Free energy of the spin-½ XY antiferromagnet in a field on the NbO net with two types of bond at T = 6

The infinite NbO net has sites A, B and C in each cell (x,y,z). With a bare letter meaning cell 0, the bonds of type 1 are the translates of A–B, A–B(−1,−1,0), A–C and A–C(−1,0,−1); those of type 2 are the translates of B–C(0,1,0) and B–C(0,0,−1). Each site has Pauli matrices X, Y, Z, and H is the sum of XᵢXⱼ + YᵢYⱼ over bonds of type 1, 2 XᵢXⱼ + 2 YᵢYⱼ over bonds of type 2 and −3 Zᵢ over sites. Bound f = −T ln tr e^(−H/T) per site.

Bounds are rounded outwards (lower ones down, upper ones up). Gaps and their scale Δ come from the printed numbers, and Δ is rounded up.

Cover the lattice with copies of a tile of N sites. The product of their Gibbs states gives Nf ≤ −T ln tr e^(−H_tile/T) + ⟨cut bonds⟩ (Gibbs–Bogoliubov). For a lower bound, put bonds related by H's symmetries in one class, and divide each coupling in the tile by the share of its class that the tiles keep. H is then the mean of that tiling's symmetric images, and as f is concave in H, Nf is at least the scaled tile's free energy.

The tile 1 = A, 2 = B, 3 = C(0,1,0) has these levels, with Sᶻ = ΣZᵢ/2.
Sᶻ = ±1/2: on ↑↑↓, ↑↓↑, ↓↑↑, [0, 4, 0; 4, 0, 2; 0, 2, 0] gives −2√5, 0, 2√5
Sᶻ = ±3/2: 0
These are without the field, which adds −6 Sᶻ.
The trace is e^(3/2) + e^(1.25) + e^(1/2) + e^(0.25) + e^(−0.25) + … ≈ 12.7826, and the cut bonds average zero, so f ≤ −5.0961. Scaling 1–2 by 4 and 2–3 by 2 makes the trace e^(2.386) + e^(3/2) + e^(1.39) + e^(1/2) + e^(−1/2) + … ≈ 22.165, so f ≥ −6.1971.

These are the bounds from the tiles found to keep the most squared coupling, with times that leave out that search.
N | bonds kept | f ≥ | f ≤ | time
3 | 2 of 6 | −6.1971 | −5.0961 | 0.01 s
6 | 5 of 12 | −5.9764 | −5.1798 | 0.02 s
9 | 8 of 18 | −5.9433 | −5.2081 | 0.07 s
12 | 14 of 24 | −5.6666 | −5.2228 | 2 s

Now order the sites by z, then y, then x, then letter. Give each a shield, a few earlier sites, and let h be its bonds to earlier sites plus its field. By strong subadditivity, f is at least the mean over sites of ⟨h⟩ − T[S(site and shield) − S(shield)]. Each term alone is at least −T ln λmax(R), where R is e^(−h/T) traced over the site.
A has the earlier neighbours B(−1,−1,0), C(−1,0,−1), and R has eigenvalues 2.255, 2.354, 2.392, 2.491. Its shield then grows by B(0,−1,0), C(0,0,−1), C(0,1,−1).
B has the earlier neighbours A, C(0,0,−1), and R has eigenvalues 2.314, 2.509, 2.607, 2.802. Its shield then grows by C(0,1,−1), B(−1,0,0), C(1,1,−1).
C has the earlier neighbours A, B(0,−1,0), and R has eigenvalues 2.314, 2.509, 2.607, 2.802. Its shield then grows by C(−1,0,0), C(0,−1,0), C(−1,−1,0).
So −2 ln(2.491 × 2.802 × 2.802) gives f ≥ −5.95. The Markov entropy decomposition instead minimizes that mean over density matrices that agree wherever their images under H's symmetries overlap, with shields grown to k sites. Its gap to the best tiling's f ≤ −5.2228 is given relative to Δ = 1.26, the most that the best lower bound lets f lie below −T ln 2.
k | unknown averages | f ≥ | gap/Δ | time
2 | 17 | −5.5806 | 28% | 0.2 s
3 | 89 | −5.4485 | 18% | 0.3 s
4 | 305 | −5.4359 | 17% | 1 s
5 | 1420 | −5.4164 | 15% | 10 s

These are some uncertified averages in the density matrices that attain those bounds, with a dash where none of them holds the sites.
average | k = 2 | k = 3 | k = 5
⟨XX⟩ on A, B | −0.238 | −0.164 | −0.140
⟨XX⟩ on B, C(0,1,0) | −0.290 | −0.285 | −0.272
⟨Z⟩ on A | 0.408 | 0.421 | 0.424
⟨Z⟩ on B | 0.357 | 0.371 | 0.375
⟨XX⟩ on A, B(0,−1,0) | 0.457 | 0.152 | 0.056
⟨XX⟩ on B(−1,−1,0), C(−1,0,−1) | 0.500 | 0.093 | 0.037
⟨XX⟩ on B(−1,−1,0), B(0,−1,0) | – | −0.087 | −0.037
⟨XX⟩ on C(−1,0,−1), B(0,−1,0) | – | −0.490 | −0.052
⟨XX⟩ on A, C(0,1,−1) | – | −0.345 | −0.030

With translations as the only lattice symmetry, k = 3 gives −5.5046. For comparison, the high-temperature series −T ln 2 − (17/2)T⁻¹ + (211/4)T⁻³ is no bound. It is set beside the bounds on f here.
T | k = 3 ≥ | tiles ≤ | series
24 | −16.988 | −16.931 | −16.986
12 | −9.010 | −8.895 | −8.996
6 | −5.449 | −5.222 | −5.331
3 | −4.208 | −3.790 | −2.959
3/2 | −3.988 | −3.343 | 8.923